Gap of a valence-bond solid of spins 3/2, 1 and 2

An infinite chain repeats the sites A, B, C, D, E, of spins 3/2, 1, 3/2, 2, 2. H = Σhᵢ has P(5/2) on AB, P(5/2) on BC, P(5/2) + (1/2)P(7/2) on CD, P(3) + (1/2)P(4) on DE and P(5/2) + (1/2)P(7/2) on EA, where P(J) projects two neighbours on total spin J. Bound the bulk gap Δ.

All bounds are rounded outwards (lower ones down, upper ones up). The percentage width comes from the printed bounds, as does the percentage after “at least”, which is rounded down.

The ground state Ω has n = 1, 1, 2, 2, 2 spin-½ singlets on AB, BC, CD, DE, EA, which caps J at 3/2, 3/2, 3/2, 2, 3/2, and is unique by the AKLT argument. With x = Sᵢ·Sᵢ₊₁:
AB, BC: J = 1/2, 3/2, 5/2 has x = −5/2, −1, 3/2, so h = (2x + 5)(x + 1)/20
CD, EA: J = 1/2, 3/2, 5/2, 7/2 has x = −9/2, −3, −1/2, 3, so h = −(2x + 9)(x + 3)(16x − 55)/1260
DE: J = 0, 1, 2, 3, 4 has x = −6, −5, −3, 0, 4, so h = −(x + 6)(x + 5)(x + 3)(13x − 56)/5040

Upper bounds. The single mode ΣuᵢSᵢᶻΩ is orthogonal to Ω. Sᵢᶻ raises a bond's total spin J by at most 1, so the bond costs K|uᵢ − uᵢ₊₁|², with K the product of the top J's probability, the mean squared matrix element and the first penalty. Correlations are ⟨SᵢᶻSⱼᶻ⟩ = (Sᵢ+1)(Sⱼ+1)/3 times −n/(n+2) for each bond between.
bond | J: probability | squared element | K | −n/(n+2)
AB | 1/2: 4/9, 3/2: 5/9 | 3/2 → 5/2: 3/10 | 1/6 | −1/3
BC | 1/2: 4/9, 3/2: 5/9 | 3/2 → 5/2: 3/10 | 1/6 | −1/3
CD | 1/2: 1/2, 3/2: 1/2 | 3/2 → 5/2: 7/10 | 7/20 | −1/2
DE | 0: 1/5, 1: 9/20, 2: 7/20 | 2 → 3: 4/5 | 7/25 | −1/2
EA | 1/2: 1/2, 3/2: 1/2 | 3/2 → 5/2: 7/10 | 7/20 | −1/2
For uᵢ = (−1)ⁱ a cell has energy 394/75 and squared norm 5264/213, so Δ ≤ 0.213. Multiplying uᵢ by 1, 2, 1, 2, 2 on A, B, C, D, E changes these to 689/50 and 14066/213, so Δ ≤ 0.209. Optimizing a plane wave that alters Ω's matrix-product tensors on 1, 2, 3 sites (21, 79, 273 parameters, 0.2 s) gives Δ ≤ 0.209, 0.177, 0.173 at a phase per cell of π. On 2 sites, waves with Sᶻ = 0, 1, 2 give 0.177, 0.177, 0.438.

On three sites the penalized spins of the two bonds overlap by 6j symbols. The lowest sectors of h₁ + h₂ with several states in which both bonds can be penalized:
sites | total spin | bond spins | overlaps | least nonzero level
ABC | 1 | 5/2 × 5/2 | [[1/10]] | 9/10
ABC | 2 | 5/2 × 5/2 | [[3/10]] | 7/10
ABC | 3 | 5/2 × 5/2 | [[3/5]] | 2/5
BCD | 3/2 | 5/2 × 5/2 | [[3/10]] | 7/10
BCD | 5/2 | 5/2 × 5/2,7/2 | [[6√14/35,1/√35]] | 350E³ − 875E² + 551E − 98 = 0, E = 0.3181
BCD | 7/2 | 5/2 × 5/2,7/2 | [[3√105/35,2√70/35]] | 70E² − 175E + 78 = 0, E = 0.5805
CDE | 3/2 | 5/2,7/2 × 3 | [[3√21/35], [√7/35]] | 350E³ − 875E² + 645E − 147 = 0, E = 0.4866
CDE | 5/2 | 5/2,7/2 × 3,4 | [[13√14/70,3√30/70], [3√42/70,√10/70]] | 49000E⁴ − 147000E³ + 132325E² − 44930E + 4704 = 0, E = 0.1900
CDE | 7/2 | 5/2,7/2 × 3,4 | [[2√105/35,4/7], [√70/14,√6/14]] | 1960E³ − 5880E² + 5013E − 1233 = 0, E = 0.4387
EAB has the same least levels as BCD.
DEA has the same least levels as CDE.
Over all sectors, listed or not, the nonzero levels are at least 2/5 on ABC; 0.3181 on BCD and EAB; 0.1899 on CDE and DEA. As H² ≥ Σ(hᵢ + hᵢ₊₁)² − Σhᵢ², and h² is at most its largest weight times h, H² ≥ γH holds with γ, set by DE, equal to 0.1899 + 0.1899 − 1, which is not positive.

Lower bounds. Let εₘ be the least nonzero level of m consecutive terms with open ends. Terms more than 1 apart commute, so their products are ≥ 0, and ‖h‖ ≤ 1. Squaring the block and adding its translates, as Knabe did, then gives Δ ≥ (mεₘ − 1)/(m − 1), which no length below makes positive. Gosset and Mozgunov's weights j(m + 1 − j) on the terms give (35/32)(ε₅ − 1/7) at m = 5. More flexibly, a semidefinite program makes Σᵢⱼhᵢhⱼ/(m − |i − j|) − γΣhᵢ/m + Y⊗1 − 1⊗Y ≥ 0 on the block, where Y acts on the excited states of m − 1 terms, within each total spin. Over all translates Y cancels and only distant products are missing, so H² ≥ γH and Δ ≥ γ.
m | largest matrix | εₘ ≥ | its total spin and sites | Gosset–Mozgunov | unknowns in Y | γ | seconds
2 | 4 | 0.1899 | 5/2, CDE | none | 8 | fails (≈ −0.39) | 0.05
3 | 13 | 0.1762 | 1, CDEA | none | 92 | 0.0888 | 0.2
4 | 36 | 0.1823 | 2, BCDEA | none | 1012 | 0.162 | 1
5 | 147 | 0.1841 | 1/2, ABCDEA | 0.0451 | – | not run | 0.3

What mattered at m = 4. Each version of that inequality is limited by a worst block state (uncertified), whose products at distance 0, 1, … add up to about the best γ, in units of its energy. With Y = 0 it has 15, 35, 35, 15% of its energy on successive terms (averaged over degenerate states), whereas Y forces equal shares, on average over where the block starts.
version | % of its energy in the leading parts of h | products by distance | γ
Y = 0 | DE(3): 42, CD(5/2): 22, EA(5/2): 22, AB(5/2): 4, the rest: 10 | 0.971, −1.128, 0.134, 0.005 | none
no products beyond distance 1 | DE(3): 29, CD(5/2): 21, EA(5/2): 21, AB(5/2): 11, the rest: 18 | 0.965, −1.043 | none
full | DE(3): 33, CD(5/2): 22, EA(5/2): 22, AB(5/2): 10, the rest: 13 | 0.982, −0.941, 0.115, 0.006 | 0.162

So 0.162 ≤ Δ ≤ 0.173, a width of 6.4% of the upper bound. The bound from the best explicit u above is too high by at least 20%.